Blume–Emery–Griffiths model on the honeycomb lattice, with J₁, J₃, K₁ and D

The infinite honeycomb lattice consists of the integer points (x, y) with x − y not divisible by 3, with metric R² = x² + xy + y². Each site has a spin S = 0 or ±1, and H = Σ J SᵢSⱼ + Σ K Sᵢ²Sⱼ² + Σ D Sᵢ², counting each pair once, with couplings labelled by symmetry class.

class | R² | example | pairs per site
1 | 1 | (1,0) to (0,1) | 3/2
3 | 4 | (−1,0) to (1,0) | 3/2

Bound the ground-state energy per site, E₀, for (J₁, J₃, K₁, D) = (4, −1, 4, 1), (−4, 3, 2, 5), (6, −2, 2, 5), (−6, −2, 7, 1), (6, 1, 7, 1), (−3, −1, 1, 2) and (3, −1, 1, 1).

With spatial averages Q = ⟨S²⟩, C = ⟨SᵢSⱼ⟩ and X = ⟨Sᵢ²Sⱼ²⟩, the energy per site is E = (3/2)J₁C₁ + (3/2)J₃C₃ + (3/2)K₁X₁ + DQ. An inequality that holds in every state of a small cluster can be averaged over all the cluster's symmetry images. That makes it a linear constraint on these moments in any configuration, periodic or not. Below, a, b, c, … are the values on a cluster's sites, in order, and brackets give the classes of their pairs. Each step adds a constraint that the last optimum violates, and minimizes E again. The steps were picked from a wider search, with the final certificate known.

For (4, −1, 4, 1), E = Q + 6C₁ − (3/2)C₃ + 6X₁. Term by term, E ≥ −15/2 at the moments (Q, C₁, C₃, X₁) = (0, −1, 1, 0).
On the pair a (−1,0), b (1,0) [in class 3], the integer N = a−b has ⟨N⟩ = 0 and ⟨N²⟩ = 2Q − 2C₃, so N(N−1) ≥ 0 gives L₁ = Q − C₃ ≥ 0. It was −1 at the last optimum; now linear programming gives E ≥ −13/2 at (1, −1, 1, 0).
On (1,0), (0,1) [in class 1], ab + a²b² ≥ 0 in all 3² states, so L₂ = C₁ + X₁ ≥ 0. It was −1; now E ≥ −1/2 at (1, −1, 1, 1).
On the 4-site cluster a (1,0), b (2,0), c (0,1), d (1,2), add these lines, whose means follow the arrows:
  4a² + b² + c² → 6Q
  3(ab + ac) → 6C₁
  −2ad → −2C₃
  −(a²b² + a²c²) → −2X₁
  2bc − (bd + cd) → 0, in a further class 2, with R² = 3
Over 3⁴ states the least sum is 0, so L₃ = 3Q + 3C₁ − C₃ − X₁ ≥ 0. It was −2, but (1, −1/2, 1, 1/2) still reaches −1/2.
On the sites of L₂, −a² − b² + a²b² ≥ −1 in all 3² states, so L₄ = 1 − 2Q + X₁ ≥ 0. It was −1/2; now E ≥ −1/3 at (2/3, −1/3, 2/3, 1/3).
On a (1,0), b (2,0), c (−1,1), d (0,1), e (0,2), add:
  3e² + 2b² − (a² + d²) → 3Q
  3de + ab + ad + cd → 6C₁
  −6be → −6C₃
  a²b² + a²d² + d²e² → 3X₁
  ac + ce − 2bd → 0, in class 2
Over 3⁵ states the least sum is −2, so L₅ = 2 + 3Q + 6C₁ − 6C₃ + 3X₁ ≥ 0. It was −1; now E ≥ −5/18 at (5/9, −1/9, 5/9, 1/9).
On a (1,0), b (2,0), c (0,1), d (0,2) [ab, ac, cd in class 1; bd in 3], −a² − c² − bd + a²b² + a²c² + c²d² ≥ −1 in all 3⁴ states, so L₆ = 1 − 2Q − C₃ + 3X₁ ≥ 0. It was −1/3; now E ≥ −1/4 at (1/2, −1/6, 1/2, 1/6).
The certificate is E + 1/4 = (11/12)L₁ + (11/2)L₂ + (1/12)L₅ + (1/12)L₆, in which no term is negative. From above, a search of periodic cells suggests S = −1 at (0,1), (2,1); S = +1 at (1,0), (1,2); otherwise S = 0, with periods (2,2), (−2,4) (8-site 2×2 cell). Per cell SᵢSⱼ sums to −2 over 12 and 6 over 12 pairs, which matches the optimum, so E₀ = −1/4.
Relative to the ordering energy (a uniformly random configuration’s energy minus this one’s), 10/3 + 1/4 = 43/12, the gap went 202%, 174%, 7.0%, 7.0%, 2.3%, 0.78%, 0, and dropping one constraint reopens it to 6.0% (L₁), 77% (L₂), 2.3% (L₅) or 0.78% (L₆). For general couplings the multipliers are (3J₃ + 15K₁ + 14D − 15J₁)/12 on L₁, (3J₃ + 3K₁ + 2D)/2 on L₂, (3J₁ − 3J₃ − 3K₁ − 2D)/12 on L₅ and (3K₁ − 3J₁ − 3J₃ − 2D)/12 on L₆. Varying J₃ alone, the proof holds for −14/3 ≤ J₃ ≤ −2/3. Above −2/3 the structure is beaten by S = 0 everywhere, with moments (0, 0, 0, 0).

For (−4, 3, 2, 5), E = 5Q − 6C₁ + (9/2)C₃ + 3X₁. With L₁ to L₆, E ≥ −21/2 at (0, 1, −1, 0).
On the sites of L₂, (b−a)(b−a−1) ≥ 0 gives L₇ = Q − C₁ ≥ 0. It was −1; now E ≥ −5 at (1/2, 1/2, −1, 0).
On the sites of L₂, −ab + a²b² ≥ 0 in all 3² states, so L₈ = −C₁ + X₁ ≥ 0. It was −1/2; now E ≥ −9/2 at (0, 0, −1, 0).
On the sites of L₁, a² + b² + 2ab ≥ 0 in all 3² states, so L₉ = Q + C₃ ≥ 0. It was −1; now E ≥ −5/2 at (1, 1, −1, 1).
On a (1,0), b (2,0), c (0,1), d (1,2) [ab, ac in 1; bc, bd, cd in 2; ad in 3], N = 3a−2b−2c+d has ⟨N⟩ = 0 and ⟨N²⟩ = 18Q − 24C₁ + 6C₃, so N(N−1) ≥ 0 gives L₁₀ = 3Q − 4C₁ + C₃ ≥ 0. It was −2; now E ≥ −2/3 at (2/3, 1/3, −2/3, 1/3).
On a (1,−1), b (−1,0), c (1,0), d (2,0), e (0,1), add:
  8c² + 4b² + 2(a² + e²) → 16Q
  −3cd − 8(ac + ce) → −19C₁
  10bc → 10C₃
  c²d² → X₁
  4ae + 2(ad + de) − 4(ab + be) → 0, in class 2
Over 3⁵ states the least sum is 0, so L₁₁ = 16Q − 19C₁ + 10C₃ + X₁ ≥ 0. It was −2; now E ≥ −3/10 at (3/5, 1/5, −3/5, 1/5).
On the sites of L₆, −a² − c² + bd + a²b² + a²c² + c²d² ≥ −1 in all 3⁴ states, so L₁₂ = 1 − 2Q + C₃ + 3X₁ ≥ 0. It was −1/5; now E ≥ −1/4 at (1/2, 1/6, −1/2, 1/6).
The certificate is E + 1/4 = (49/24)L₈ + (13/6)L₉ + (5/24)L₁₁ + (1/4)L₁₂. Take S = −1 at (1,0), (0,1); S = +1 at (2,1), (1,2); otherwise S = 0, with periods (2,2), (−2,4) (8-site 2×2 cell). Per cell SᵢSⱼ sums to 2 over 12 and −6 over 12 pairs, which matches the optimum, so E₀ = −1/4.
Relative to the ordering energy, 14/3 + 1/4 = 59/12, the gap went 208%, 97%, 86%, 46%, 8.5%, 1.0%, 0, and dropping one constraint reopens it to 4.4% (L₈), 10% (L₉), 8.5% (L₁₁) or 1.0% (L₁₂). As Q = 1/2 + (19/12)L₈ + (4/3)L₉ − (1/12)L₁₁ − (1/2)L₁₂, any configuration within ε of E₀ has 1/2 − 2ε ≤ Q ≤ 1/2 + (38/49)ε.

For (6, −2, 2, 5), E = 5Q + 9C₁ − 3C₃ + 3X₁. With L₁ to L₁₂, E ≥ −4/9 at (4/9, −2/9, 4/9, 2/9).
On the sites of L₁₁, add:
  8c² + 4b² + 2(a² + e²) → 16Q
  8(ac + ce) + 3cd → 19C₁
  −10bc → −10C₃
  c²d² → X₁
  4ae + 2(ad + de) − 4(ab + be) → 0, in class 2
Over 3⁵ states the least sum is 0, so L₁₃ = 16Q + 19C₁ − 10C₃ + X₁ ≥ 0. It was −4/3; now E ≥ −2/15 at (11/15, −7/15, 1/3, 7/15).
On a (1,−1), b (1,0), c (2,0), d (0,1), e (2,1), f (0,2), add:
  3(c² + d²) + 2(b² + e²) + a² → 11Q
  4ce + 3(ab + bc + bd) + 2df → 15C₁
  −2cf − 4de → −6C₃
  2(ac + ad) − 2(cd + ef) → 0, in class 2
Over 3⁶ states the least sum is 0, so L₁₄ = 11Q + 15C₁ − 6C₃ ≥ 0. It was −14/15; now E ≥ 0 at (0, 0, 0, 0).
The certificate is E = (3/5)L₁ + 3L₂ + (2/5)L₁₄. Take S = 0 everywhere. Per cell SᵢSⱼ sums to 0 over 3 and 0 over 3 pairs, which matches the optimum, so E₀ = 0.
Relative to the ordering energy, 14/3, the gap went 9.5%, 2.9%, 0, and dropping one constraint reopens it to 17% (L₂) or 2.9% (L₁₄). Dropping just L₁ costs nothing. For general couplings the multipliers are (−33J₃ − 12D)/10 on L₁, (3J₁ − 9J₃ − 6D)/2 on L₂, (3J₃ + 2D)/10 on L₁₄ and (9J₃ + 3K₁ + 6D − 3J₁)/2 on X₁. Varying D alone, the proof holds for 5 ≤ D ≤ 11/2. Below 5 the structure is beaten by S = −1 at (0,1), (2,1); S = +1 at (1,0), (1,2); otherwise S = 0, with periods (2,2), (−2,4) (8-site 2×2 cell), with moments (1/2, −1/6, 1/2, 1/6).

For (−6, −2, 7, 1), E = Q − 9C₁ − 3C₃ + (21/2)X₁. With L₁ to L₁₄, E ≥ −5/6 at (2/3, 1/3, 2/3, 1/3).
On a (0,−1), b (1,−1), c (1,0), d (2,0), e (0,1), f (2,1), add:
  2e² − 4(b² + d²) − 8c² → −14Q
  −(ab + df) − 2(bc + cd) → −6C₁
  −5(ae + ef) → −10C₃
  6c²e² + 4(a²b² + b²c² + c²d² + d²f²) → 22X₁
  2bd − (be + de) → 0, in class 2
Over 3⁶ states the least sum is −10, so L₁₅ = 5 − 7Q − 3C₁ − 5C₃ + 11X₁ ≥ 0. It was −1/3; now E ≥ −19/24 at (7/12, 1/4, 7/12, 1/4).
On a (1,−1), b (−1,0), c (1,0), d (2,0), e (−1,1), f (0,1), g (−2,2), k (0,2), add:
  −3(c² + e²) − 4f² → −10Q
  −(ae + bc) − 2(dk + gk) → −6C₃
  2(c²d² + c²f² + e²f² + e²g² + f²k²) + a²c² + b²e² → 12X₁
Over 3⁸ states the least sum is −6, so L₁₆ = 3 − 5Q − 3C₃ + 6X₁ ≥ 0. It was −1/6; now E ≥ −3/4 at (1/2, 1/6, 1/2, 1/6).
The certificate is E + 3/4 = (9/4)L₁ + 9L₈ + (1/4)L₁₆. Take S = +1 where x + y ≡ 0 mod 2; otherwise S = 0 (4-site cell). Per cell SᵢSⱼ sums to 1 over 6 and 3 over 6 pairs, which matches the optimum, so E₀ = −3/4.
Relative to the ordering energy, 16/3 + 3/4 = 73/12, the gap went 1.4%, 0.68%, 0, and dropping one constraint reopens it to 23% (L₁), 48% (L₈) or 0.68% (L₁₆). The simpler choice of S = +1 everywhere has moments (1, 1, 1, 1), so the certificate's nonzero term is L₁₆ = 1, and it lies (1/4)·1 = 1/4 above the lower bound.

For (6, 1, 7, 1), E = Q + 9C₁ + (3/2)C₃ + (21/2)X₁. With L₁ to L₁₆, E ≥ −1/6 at (1/3, 0, −1/3, 0).
On the sites of L₁₆, add:
  2k² − (c² + e²) − 2f² → −2Q
  2(dk + gk) + ae + bc → 6C₃
  2(c²d² + c²f² + e²f² + e²g² + f²k²) + a²c² + b²e² → 12X₁
Over 3⁸ states the least sum is −2, so L₁₇ = 1 − Q + 3C₃ + 6X₁ ≥ 0. It was −1/3; now E ≥ −1/8 at (1/4, 0, −1/4, 0).
The certificate is E + 1/8 = 9L₂ + (9/8)L₉ + (1/8)L₁₇ + (3/4)X₁. Take S = −1 at (0,1); S = +1 at (2,1); otherwise S = 0, with periods (2,2), (−2,4) (8-site 2×2 cell). Per cell SᵢSⱼ sums to 0 over 12 and −3 over 12 pairs, which matches the optimum, so E₀ = −1/8.
Relative to the ordering energy, 16/3 + 1/8 = 131/24, the gap went 0.76%, 0, and dropping one constraint reopens it to 64% (L₂), 12% (L₉) or 0.76% (L₁₇). The simpler choice of S = 0 everywhere has moments (0, 0, 0, 0), so the certificate's nonzero term is L₁₇ = 1, and it lies (1/8)·1 = 1/8 above the lower bound.

For (−3, −1, 1, 2), E = 2Q − (9/2)C₁ − (3/2)C₃ + (3/2)X₁. With L₁ to L₁₇, E ≥ −5/2 at (1, 1, 1, 1).
The certificate is E + 5/2 = (3/2)L₁ + (1/2)L₇ + (3/2)L₈ + (5/2)(1 − C₁). Take S = +1 everywhere. Per cell SᵢSⱼ sums to 3 over 3 and 3 over 3 pairs, which matches the optimum, so E₀ = −5/2.
As C₃ = 1 − L₁ + L₇ − (1 − C₁), and C₃ ≤ 1 always, any configuration within ε of E₀ has 1 − (2/3)ε ≤ C₃ ≤ 1.

For (3, −1, 1, 1), E = Q + (9/2)C₁ − (3/2)C₃ + (3/2)X₁. With L₁ to L₁₇, E ≥ −21/22 at (9/11, −7/11, −1/11, 7/11).
On the sites of L₁₄, add:
  2(c² + d² + e²) → 6Q
  4ce + 3(ab + bc + bd) + 2df → 15C₁
  −2cf − 4de → −6C₃
  a²b² + b²c² + b²d² → 3X₁
  2(ac + ad) − 2(cd + ef) → 0, in class 2
Over 3⁶ states the least sum is −2, so L₁₈ = 2 + 6Q + 15C₁ − 6C₃ + 3X₁ ≥ 0. It was −2/11; now E ≥ −11/12 at (5/6, −2/3, −1/6, 2/3).
On a cluster of 9 sites, optimized weights (not listed), checked on all 3⁹ states, give L₁₉ = 12 + 27Q + 79C₁ − 27C₃ + 16X₁ ≥ 0. It was −3; now E ≥ −5/6 at (2/3, −1/3, 1/3, 1/3).
The certificate is E + 5/6 = (31/72)L₂ + (1/4)L₄ + (1/8)L₁₈ + (1/36)L₁₉. Take S = −1 at (0,−1), (5,0), (0,1), (2,1), (1,3), (1,5); S = +1 at (−1,0), (1,0), (3,1), (5,1), (1,2), (0,5); otherwise S = 0, with periods (3,3), (−3,6) (18-site 3×3 cell). Per cell SᵢSⱼ sums to −9 over 27 and 9 over 27 pairs, which matches the optimum, so E₀ = −5/6.
Relative to the ordering energy, 4/3 + 5/6 = 13/6, the gap went 5.6%, 3.8%, 0, and dropping one constraint reopens it to 5.5% (L₂), 4.1% (L₄), 0.85% (L₁₈) or 3.8% (L₁₉). The simpler choice of S = −1 at (0,1), (2,1); S = +1 at (1,0), (1,2); otherwise S = 0, with periods (2,2), (−2,4) (8-site 2×2 cell) has moments (1/2, −1/6, 1/2, 1/6), so the certificate's nonzero terms are L₄ = 1/6 and L₁₉ = 3/2, and it lies (1/4)·(1/6) + (1/36)·(3/2) = 1/12 above the lower bound.

The searches whose results were kept took 0.8 s.